The fourth gap of the optical superlattice 10 cos 2x + 12 cos 4x + 15 cos 8x

An atom on the infinite line has H = −d²/dx² + V with V = 10 cos 2x + 12 cos 4x + 15 cos 8x, of period π, in recoil units. Bound the gap between bands 4 and 5.

Bounds are rounded outwards (lower ones down, upper ones up). Percentages, and bounds on the gap for this V, come from the printed numbers.

V is even, so by Floquet theory gap n lies between the levels aₙ and bₙ that grow out of cos nx and sin nx. Here they are a₄ and b₄, of period π. Subdividing the period proves V ≥ v = −22.7, against −37 from the amplitudes alone.

a₄ is the third level among 1, cos 2x, cos 4x, …, where
V × 1 = 10 cos 2x + 12 cos 4x + 15 cos 8x
V cos 2x = 5 + 6 cos 2x + 5 cos 4x + 13.5 cos 6x + 7.5 cos 10x
V cos 4x = 6 + 5 cos 2x + 7.5 cos 4x + 5 cos 6x + 6 cos 8x + 7.5 cos 12x
V cos 6x = 13.5 cos 2x + 5 cos 4x + 5 cos 8x + 6 cos 10x + 7.5 cos 14x
V cos 8x = 7.5 + 6 cos 4x + 5 cos 6x + 5 cos 10x + 6 cos 12x + 7.5 cos 16x
Twice the mean of f(H − E)g, for f and g up to cos 8x, is the matrix

  [−2E, 10, 12, 0, 15]
  [10, 10 − E, 5, 13.5, 0]
  [12, 5, 23.5 − E, 5, 6]
  [0, 13.5, 5, 36 − E, 5]
  [15, 0, 6, 5, 64 − E]

At E = 23.43 its pivots in Gaussian elimination (exact in sign) are −46.9, −11.3, 8.20, 4.69 and −0.309. As three are negative, min–max gives a₄ < 23.43. On the omitted waves H − E ≥ q² + v − E, where q ≥ 10 is the wave number. So the Schur complement is at least the matrix minus Σ uuᵀ/(q² + v − E), with u each wave's column of couplings. For the lower bound take E = 22.93:

omitted | u | denominator
cos 10x | (0, 7.5, 0, 6, 5) | 100 − 22.7 − 22.93 = 54.37
cos 12x | (0, 0, 7.5, 0, 6) | 144 − 22.7 − 22.93 = 98.37
cos 14x | (0, 0, 0, 7.5, 0) | 196 − 22.7 − 22.93 = 150.37
cos 16x | (0, 0, 0, 0, 7.5) | 256 − 22.7 − 22.93 = 210.37

The entries that change are
(2, 2): −12.93 − 56.25/54.37 ≈ −13.96458
(2, 4): 13.5 − 45/54.37 ≈ 12.67234
(2, 5): 0 − 37.5/54.37 ≈ −0.68972
(3, 3): 0.57 − 56.25/98.37 ≈ −0.00182
(3, 5): 6 − 45/98.37 ≈ 5.54254
(4, 4): 13.07 − 36/54.37 − 56.25/150.37 ≈ 12.03379
(4, 5): 5 − 30/54.37 ≈ 4.44823
(5, 5): 41.07 − 25/54.37 − 36/98.37 − 56.25/210.37 ≈ 39.97684

The pivots become −45.9, −11.8, 8.06, 4.08 and 0.397. As only two are negative, a₄ ≥ 22.93.

b₄ is the second level among sin 2x, sin 4x, sin 6x, …, where
V sin 2x = −6 sin 2x + 5 sin 4x − 1.5 sin 6x + 7.5 sin 10x
V sin 4x = 5 sin 2x − 7.5 sin 4x + 5 sin 6x + 6 sin 8x + 7.5 sin 12x
V sin 6x = −1.5 sin 2x + 5 sin 4x + 5 sin 8x + 6 sin 10x + 7.5 sin 14x
V sin 8x = 6 sin 4x + 5 sin 6x + 5 sin 10x + 6 sin 12x + 7.5 sin 16x
V sin 10x = 7.5 sin 2x + 6 sin 6x + 5 sin 8x + 5 sin 12x + 6 sin 14x + 7.5 sin 18x
Up to sin 10x the matrix is

  [−2 − E, 5, −1.5, 0, 7.5]
  [5, 8.5 − E, 5, 6, 0]
  [−1.5, 5, 36 − E, 5, 6]
  [0, 6, 5, 64 − E, 5]
  [7.5, 0, 6, 5, 100 − E]

At E = 9.44 its pivots are −11.4, 1.25, 11.6, 3.77 and −18.6. As two are negative, b₄ < 9.44. For the lower bound take E = 9.08:

omitted | u | denominator
sin 12x | (0, 7.5, 0, 6, 5) | 144 − 22.7 − 9.08 = 112.22
sin 14x | (0, 0, 7.5, 0, 6) | 196 − 22.7 − 9.08 = 164.22
sin 16x | (0, 0, 0, 7.5, 0) | 256 − 22.7 − 9.08 = 224.22
sin 18x | (0, 0, 0, 0, 7.5) | 324 − 22.7 − 9.08 = 292.22

The entries that change are
(2, 2): −0.58 − 56.25/112.22 ≈ −1.08125
(2, 4): 6 − 45/112.22 ≈ 5.59900
(2, 5): 0 − 37.5/112.22 ≈ −0.33417
(3, 3): 26.92 − 56.25/164.22 ≈ 26.57747
(3, 5): 6 − 45/164.22 ≈ 5.72598
(4, 4): 54.92 − 36/112.22 − 56.25/224.22 ≈ 54.34833
(4, 5): 5 − 30/112.22 ≈ 4.73267
(5, 5): 90.92 − 25/112.22 − 36/164.22 − 56.25/292.22 ≈ 90.28551

The pivots become −11.1, 1.18, 10.9, 5.30 and 14.4. As only one is negative, b₄ ≥ 9.08.

So 13.49 ≤ a₄ − b₄ ≤ 14.35. With other numbers of waves in each sector:

waves | b₄ | a₄ | uncertainty/gap | time
3 | [8.6, 9.9] | [13, 29] | 125% | 2 ms
4 | [9.06, 9.48] | [21.8, 24.4] | 22% | 2 ms
5 | [9.08, 9.44] | [22.93, 23.43] | 6.2% | 2 ms
6 | [9.137, 9.152] | [22.95, 23.35] | 3.0% | 2 ms
7 | [9.1389, 9.1425] | [23.008, 23.078] | 0.53% | 3 ms
8 | [9.13929, 9.13962] | [23.0169, 23.0259] | 0.067% | 2 ms
9 | [9.13930, 9.13960] | [23.01769, 23.01856] | 0.0084% | 2 ms
10 | [9.1393151, 9.1393242] | [23.01772, 23.01808] | 0.0027% | 2 ms
11 | [9.1393155, 9.1393173] | [23.017739, 23.017781] | 0.00032% | 2 ms

The gap therefore lies in [13.8784217, 13.8784655].

Perturbatively, a₄ − b₄ is about twice the amplitude for scattering from wave number −4 to 4. Keeping only forward steps:
−4 → −2 → 0 → 2 → 4: 5×5×5×5/(12×16×12) ≈ 0.2713
−4 → −2 → 0 → 4: 5×5×6/(12×16) ≈ 0.7813
−4 → −2 → 2 → 4: 5×6×5/(12×12) ≈ 1.042
−4 → 0 → 2 → 4: 6×5×5/(16×12) ≈ 0.7813
−4 → 0 → 4: 6×6/16 ≈ 2.250
−4 → 4: 7.5
Twice their sum is about 25.3, which is 1.82 times the true value.

Changing one amplitude:

amplitude of cos 8x | a₄ − b₄
−15 | [−1.41, −1.40]
0 | [5.71, 5.72]
7.5 | [9.47, 9.48]
15 | [13.8, 13.9]
30 | [24.3, 24.4]
45 | [36.1, 36.2]

The change of sign proves that gap 4 closes for some amplitude between −15 and 0.